Contact forces on a line: energy bounds for AAAABC with masses 1 : 1 : 2

Particles on a continuous line, at zero total momentum, have H = Σpᵢ²/2mᵢ − Σgᵢⱼ δ(xᵢ − xⱼ), with ħ = 1, masses m_A = 1, m_B = 1 and m_C = 2, and couplings g_AA = 2, g_AB = 4, g_AC = 1 and g_BC = 3. Like particles are bosons. Bound the bottom E of the spectrum of AAAABC, and test its stability.

Bounds given as decimals are rounded outwards (lower ones down, upper ones up), and decimal values of ε down. Percentages come from the printed numbers.

Pairs. If the kinetic energy is shared out as Σaᵢⱼpᵢⱼ², with pᵢⱼ conjugate to xᵢ − xⱼ, each attractive pair contributes at least −g²/4a. With μ the reduced mass, the naive a = 1/(10μ) drops the pairs' overall motion, and Hall and Post's a = (mᵢ + mⱼ)/(2μΣm) does not. Their optimized version also mixes spectators' momenta into each pᵢⱼ (particles are numbered alphabetically). Percentages are gaps to the best upper bound, relative to its size.
The attractive pairs AA, AB, AC and BC get a = (1/5, 1/5, 3/20, 3/20) and E ≥ 6 × (−5) + 4 × (−20) + 4 × (−5/3) − 15 = −395/3 (143%), or a = (2/7, 2/7, 9/28, 9/28) and E ≥ 6 × (−7/2) + 4 × (−14) + 4 × (−7/9) − 7 = −784/9 (61%). With p₁₂ = (p₁ − p₂)/2, p₁₅ = (p₁ − p₅)/2 − (1/8)(p₂ + p₃ + p₄ + p₆), p₁₆ = (p₁ − p₆)/2 − (1/38)(p₂ + p₃ + p₄ + p₅) and p₅₆ = (p₅ − p₆)/2 + (1/10)(p₁ + p₂ + p₃ + p₄), the shares can be a = (0.2682, 0.4959, 0.1374, 0.3476), rounded down, and E ≥ −68.39 (26%).

Orderings. Cut space into the orderings of the particles, and split each contact's g into shares y and y′ for the two orderings that meet there. In one ordering, give the particles numbers u that step up by y from left to right. Completing the squares |∂ᵢΨ + 2mᵢuᵢΨ|², with Σmu shifted to 0, absorbs those shares and leaves the energy ε = −2[Σmu² − (Σmu)²/Σm], so E ≥ min ε. One choice is y = g/2. Another is Barta's, 2mᵢuᵢ = −∂ᵢ ln ψ for ψ = exp(−Σκᵢⱼ|xᵢ − xⱼ|) with κ = μg, and then ε is ψ's local energy. Mirror images are counted together.
Here κ = 1 (AA), 2 (AB), 2/3 (AC) and 2 (BC).
ordering | ε for y = g/2 | 2mu from ψ | its ε
AAAABC | −577/7 | −17/3, −11/3, −5/3, 1/3, 6, 14/3 | −143/3
AAAACB | −241/7 | −17/3, −11/3, −5/3, 1/3, 2/3, 10 | −223/3
AAABAC | −629/7 | −17/3, −11/3, −5/3, 2, 13/3, 14/3 | −41
AAABCA | −493/7 | −17/3, −11/3, −5/3, 2, 10/3, 17/3 | −45
AAACAB | −209/7 | −17/3, −11/3, −5/3, −2/3, 5/3, 10 | −227/3
AAACBA | −325/7 | −17/3, −11/3, −5/3, −2/3, 6, 17/3 | −175/3
AABAAC | −87 | −17/3, −11/3, −2, 7/3, 13/3, 14/3 | −127/3
AABACA | −489/7 | −17/3, −11/3, −2, 7/3, 10/3, 17/3 | −139/3
AABCAA | −409/7 | −17/3, −11/3, −2, 2, 11/3, 17/3 | −437/9
AACAAB | −31 | −17/3, −11/3, −2, −1/3, 5/3, 10 | −677/9
AACABA | −349/7 | −17/3, −11/3, −2, −1/3, 6, 17/3 | −521/9
ABAAAC | −517/7 | −17/3, −6, 1/3, 7/3, 13/3, 14/3 | −155/3
ABAACA | −59 | −17/3, −6, 1/3, 7/3, 10/3, 17/3 | −167/3
ACAAAB | −265/7 | −17/3, −10/3, −7/3, −1/3, 5/3, 10 | −73
BAAAAC | −353/7 | −10, −5/3, 1/3, 7/3, 13/3, 14/3 | −69
Halving is limited by AAABAC, where u = (0, 1, 2, 4, 6, 13/2) and E ≥ −2[283/2 − 26²/7] = −629/7 (66%). Barta's choice is limited by AAACAB, and gives E ≥ −227/3 (39%).

Best shares. Maximizing min ε, with y + y′ ≥ g at each contact, is a convex problem, whose solution is rounded here. The last column compares its multipliers with the orderings' probabilities in the best one-term trial state, each rounded so that they add up to 1.
ordering | y | ε | probability
AAAABC | 1, 1, 1, 2.47, −0.56 | −54.78 | 0.063 / 0.075
AAAACB | 1, 1, 1, 0.17, 3.56 | −54.88 | 0.059 / 0.051
AAABAC | 1, 1, 1.96, 1.53, −0.69 | −54.89 | 0.069 / 0.085
AAABCA | 1, 1, 1.85, 0.49, 1.69 | −54.90 | 0.077 / 0.085
AAACAB | 1, 1, 0.64, 0.83, 3.25 | −54.81 | 0.058 / 0.050
AAACBA | 1, 1, 0.69, 2.51, 0.75 | −54.86 | 0.075 / 0.075
AABAAC | 1, 1.4, 2.04, 1, −0.65 | −54.61 | 0.069 / 0.078
AABACA | 1, 1.33, 2.15, −0.19, 1.65 | −54.72 | 0.077 / 0.078
AABCAA | 1, 1.29, 1.5, 1.19, 1 | −54.91 | 0.081 / 0.078
AACAAB | 1, 1.1, 0.36, 1, 3.24 | −54.74 | 0.057 / 0.046
AACABA | 1, 1.14, 0.31, 2.71, 0.76 | −54.58 | 0.074 / 0.069
ABAAAC | 0.83, 2.6, 1, 1, −0.6 | −54.88 | 0.064 / 0.069
ABAACA | 0.79, 2.67, 1, −0.14, 1.6 | −55.01 | 0.071 / 0.069
ACAAAB | 1.56, −0.1, 1, 1, 3.21 | −54.80 | 0.055 / 0.046
BAAAAC | 3.17, 1, 1, 1, −0.56 | −54.93 | 0.051 / 0.046
So E ≥ −55.01, and with six decimals in y, E ≥ −54.82 (1.0%, 0.1 s).

Upper bounds. The state exp(−Σ c × gap between neighbours) is continuous if each rate c depends only on the two groups that the gap separates, and an ordering then has weight Π1/c, as does its mirror image.
Barta's ψ has c = 17/3 (A|AAABC), 10 (B|AAAAC), 14/3 (C|AAAAB), 28/3 (AA|AABC), 35/3 (AB|AAAC), 9 (AC|AAAB), 32/3 (BC|AAAA), 11 (AAA|ABC) and 34/3 (AAB|AAC), and the weighted mean of its ε gives E ≤ −53.35. Rates (5.9, 8.8, 5.9, 9.8, 11, 9.8, 11, 11, 12) give −53.91, and a sum of six such terms gives −54.27 (12 s).

Result. The same method bounds the fragments, whose energies are the break-up thresholds. For the whole cluster, −54.82 ≤ E ≤ −54.27. The thresholds obey E(AAAAB) ≥ −40.84, E(AAABC) ≥ −33.97, E(AAAB) + E(AC) ≥ −23.78 and E(AABC) + E(AA) ≥ −20.05, and the rest are no lower than the last, so AAAABC is stable by at least 13.